The quadrupole moment Θ_xx of the phenalenyl radical from density matrices under an energy cap

The phenalenyl radical, C₁₃H₉, has the SMILES [CH]1C=Cc2cccc3cccc1c23, whose order numbers its heavy atoms. It is held planar, with these (y, z) in Å and their images under y → −y: C1 (−1.21, −2.13), C2 (0, −2.82), C4 (1.24, −0.72), C5 (2.45, 0.02), C6 (2.44, 1.41), C7 (1.24, 2.12), C8 (0, 1.43), C13 (0, 0). Hydrogens lie on the outer bisectors, with C–H = 1.09 Å. Ĥ is the Coulomb Hamiltonian of 7 of its 13 valence π electrons (80 electrons in all are frozen) in 7 orbitals: π₄² π₅² π₆² π₇¹ of Hartree–Fock (ROHF) in 6-31G, and the lowest 3 of the 6 virtual π combinations closest to the STO-3G space. Its rounded integrals define a finite-basis problem, not the continuum one. Energies are in mEh, with totals counted from E(ROHF) = −497.351 Eh. The spin-averaged Fock levels are π₄ −330 (15% each on C1 and C3), π₅ −329 (23% on C8), π₆ −327 (24% each on C13 and C2), π₇ −96 (18% each on C7 and C9), π₈ 217 (25% on C2), π₉ 221 (24% on C8) and π₁₀ 222 (15% each on C12 and C4). Percentages are uncertified weights of orbitals on atoms and, below, of vectors in excitations i → a of the ROHF determinant (only the largest are listed).

ψ is the lowest of 392 ²A₂ states (in C₂v), and A is the quadrupole moment Θ_xx, ½Σq(3x² − r²) over all charges q, about the centre of nuclear charge (in ea₀²). Operators are projected on these states. Enclose ⟨A⟩ in ψ by semidefinite programs over the 353 elements of the spin-averaged one- and two-electron density matrices, given the electron number N, the spin S and an upper bound U on the energy. Only the mean of S² is imposed, which is weaker than working in the state of largest S_z. Bounds are rounded outwards. Widths are taken from the printed bounds; other table entries, intermediate steps and diagnostics use unrounded values.

The one-electron matrix of A has the rounded eigenvalues 2.8, 6.96, 6.99, 9.62, 9.72, 9.73, 10.53, and the nuclei and frozen electrons add −67.47. Filling the unrounded ones from either end with 4 up spins and 3 down spins gives A₋ = −24.4 ≤ A ≤ A₊ = 2.2. Shell by shell, ROHF gives −67.474 (nuclei and frozen electrons) + 2×7.982 (π₄) + 2×7.540 (π₅) + 2×6.790 (π₆) + 9.624 (π₇) ≈ −13.23. Every state has ⟨O†O⟩ ≥ 0 for O ~ aa (D), a†a† (Q) and a†a (G), and ⟨O†O + OO†⟩ ≥ 0 for aaa (T1) and a†aa (T2). For O ~ a†a that keep its spin and spatial symmetry, the eigenstate ψ also obeys 9 Brillouin equations ⟨[Ĥ, O]⟩ = 0 (B) and, being the lowest, stability, ⟨[O†, [Ĥ, O]]⟩ ≥ 0 (St). So ⟨A⟩ lies between the extremes of A over all density matrices that pass these tests and have ⟨Ĥ⟩ ≤ U; no gap is needed. With U = −51.22, from full CI, verified dual solutions give these intervals, whose widths are in units of 0.0961, the distance from ROHF's −13.2257 to the uncertified true −13.1296:
conditions | largest block | seconds | energy ≥ | ⟨A⟩ | width
D and occupations ≤ 2 | 16 | 0.36 | −916 | [−23.3, 0.9] | 250
DQ | 16 | 0.42 | −236 | [−18.9, −6.5] | 130
DQG | 25 | 0.95 | −64 | [−15.0, −11.2] | 40
DQG + B | 25 | 0.70 | −64 | [−13.55, −12.60] | 9.9
DQG + T1 + T2 | 172 | 21 | −53.4 | [−13.9, −12.3] | 17
DQG + T1 + T2 + B | 172 | 19 | −53.4 | [−13.28, −12.95] | 3.4

B removes 75% of the DQG width. It cannot raise the energy bound, since the relaxed set is closed under orbital rotations. T1 and T2 take the distance from that bound to U from 12.78 to 2.18, for which a square-root law predicts a width of 3.8×√(2.18/12.78) ≈ 1.6; it is 1.6. Keeping occupations between 0 and 2, DQG + B gives [−13.7, −12.3] without D, [−13.7, −12.3] without Q and [−15.7, −9.2] without G.

On states of this N and S, with the squares O†O sorted by O's spin, the DQG certificates read, with rounded multipliers, A + 15.0 ⪰ 0.0735(U − Ĥ) + squares, whose mean in ψ includes 59% from singlet G, 17% from triplet G and 8.4% from singlet Q; and −11.2 − A ⪰ 0.0760(U − Ĥ) + squares, whose mean in ψ includes 57% from singlet G, 17% from triplet G and 13% from singlet D. DQG's extreme one-electron density matrices (uncertified) differ most in:
element | of A | at the minimum | in ψ | at the maximum
π₆–π₉ | 2.46 | −0.122 | 0.001 | 0.124
π₆–π₈ | 2.32 | −0.118 | 0.001 | 0.121
π₅–π₈ | 2.27 | −0.116 | −0.002 | 0.112
π₄–π₁₀ | 1.32 | −0.064 | −0.001 | 0.061
The minimum has |⟨[Ĥ, O]⟩| = 120 for the rotation of π₆ into π₉, and a violated doublet T2 condition, led by a†(π₇) a(π₆) a(π₈). The maximum has |⟨[Ĥ, O]⟩| = 120 for the rotation of π₆ into π₉, and a violated doublet T2 condition, led by a†(π₇) a(π₆) a(π₈).

Looser caps give these intervals, beside the extremes over genuine states under the same cap:
cap U | all ²A₂ states (uncertified) | DQG | DQG + B | DQG + B + St
none | – | [−24.4, 2.2] | [−19.0, −2.5] | [−17.8, −5.4]
0 (ROHF) | [−16.8, −9.3] | [−17.3, −8.8] | [−14.2, −11.6] | [−14.2, −11.6]
−48.4 (CISD) | [−14.0, −12.2] | [−15.2, −11.0] | [−13.6, −12.5] | [−13.6, −12.5]
−51.22 (full CI) | [−13.163, −13.096] | [−15.0, −11.2] | [−13.55, −12.60] | [−13.55, −12.60]

Under the ROHF and CISD caps, DQG + B gives a narrower interval than perfect knowledge of which density matrices belong to states would. With no cap, B and St leave 47% of DQG's interval, and B alone 62%. Every interval contains the ROHF value, −13.226, so the direction of the correlation shift is not decided. ⟨A⟩ is negative, as DQ is the first to prove.